Frustrating spins 5/2 on a butterfly

All 4 sites have spin s = 5/2. H = Σ J Sᵢ·Sⱼ over 5 bonds:
J = 4 on 1–2
J = 1 on 2–3, 2–4
J = x on 1–3, 1–4
As x rises from 0, bound the first point x* at which the ground state's total spin changes.

Bounds are rounded outwards (lower ones down, upper ones up), and the intercepts and slopes of the states' lines are rounded up. Percentages come from the printed bounds.

Write H = A + xB. For x ≤ 0, Lieb–Mattis applies to the sublattices {1,3,4} and {2}, of spins 3×5/2 = 15/2 and 5/2, so S = 5. Let E be the lowest energy with S = 5, and F that of the other 10 sectors. Certified diagonalization (<0.1 s) gives, at x = 0:
S | multiplets | energy ≥ | slope ⟨B⟩ ≤
1 | 15 | −36.281 | 1.975
2 | 21 | −38.061 | 4.285
3 | 24 | −40.048 | 6.669
4 | 24 | −42.148 | 9.092
5 | 21 | −44.321 | 11.539
6 | 15 | −34.018 | 10.629
7 | 10 | −21.137 | 10.161
8 | 6 | −5.158 | 10.390
The 3 sectors left out have energy ≥ −35.001.

Split B into solvable pieces, with S(…) summing spins:
  S₁·S(3,4) ≥ −(5/2)×(5 + 1) = −15
So B ≥ −15. By Weyl, F ≥ −42.148 − 15x while E's state at x = 0 gives E ≤ −44.32 + 11.539x, so x* ≥ 2.172/26.539 ≥ 0.0818.

E and F are concave, so they lie above their chords and below their states' lines ⟨A⟩ + x⟨B⟩. The spin holds while one of E's lines is under F's chords, and has changed once one of F's lines is under E's chords. A coarse scan first finds the spin changed at x = 1, so start there.
x = 1: E ≥ −35.001 with line −34.999 + 0.001x, and F ≥ −37.001 (S = 4) with line −33.999 − 2.999x.
  −44.32 + 11.539x minus F's chord is −2.172 at 0 and 4.22 at 1, so x* ≥ 1×2.172/6.392 ≥ 0.33.
  −33.999 − 2.999x minus E's chord is 10.322 at 0 and −1.997 at 1, so x* ≤ 1×10.322/12.319 ≤ 0.84.
x = 0.5: E ≥ −38.764 with line −43.994 + 10.461x, and F ≥ −37.801 (S = 4) with line −41.842 + 8.086x.
  [0, 0.5] is safe: at worst, at 0.5, −38.763 < −37.801.
  −43.994 + 10.461x minus F's chord is −0.9625 at 0.5 and 3.468 at 1, so x* ≥ 0.5 + 0.5×0.9625/4.4305 ≥ 0.60.
  −33.999 − 2.999x minus E's chord is 3.2655 at 0.5 and −1.997 at 1, so x* ≤ 0.5 + 0.5×3.2655/5.2625 ≤ 0.82.
x = 0.7: E ≥ −36.782 with line −43.201 + 9.172x, and F ≥ −36.622 (S = 4) with line −36.789 + 0.241x.
  [0.5, 0.7] is safe: at worst, at 0.7, −36.780 < −36.622.
  −43.201 + 9.172x minus F's chord is −0.1586 at 0.7 and 2.972 at 1, so x* ≥ 0.7 + 0.3×0.1586/3.1306 ≥ 0.715.
  −36.789 + 0.241x minus E's chord is 0.1617 at 0.7 and −1.547 at 1, so x* ≤ 0.7 + 0.3×0.1617/1.7087 ≤ 0.729.
x = 0.735: E ≥ −36.4667 with line −42.9205 + 8.7809x, and F ≥ −36.6184 (S = 4) with line −36.5744 − 0.0596x.
  −42.9205 + 8.7809x minus F's chord is −0.15187 at 0.7 and 0.1518615 at 0.735, so x* ≥ 0.7 + 0.035×0.15187/0.3037315 ≥ 0.7175.
  −36.5744 − 0.0596x minus E's chord is 0.16588 at 0.7 and −0.151506 at 0.735, so x* ≤ 0.7 + 0.035×0.16588/0.317386 ≤ 0.7183.

So 0.7175 ≤ x* ≤ 0.7183. The width is 0.11% of the lower end, and Weyl's bound reached 11% of that end. Classical spins start to cant near 0.667. Further diagonalization finds a ground state with S = 4 at x = 0.72, 1 and 1.5; S = 5 at x = 2, 3, 5 and 10.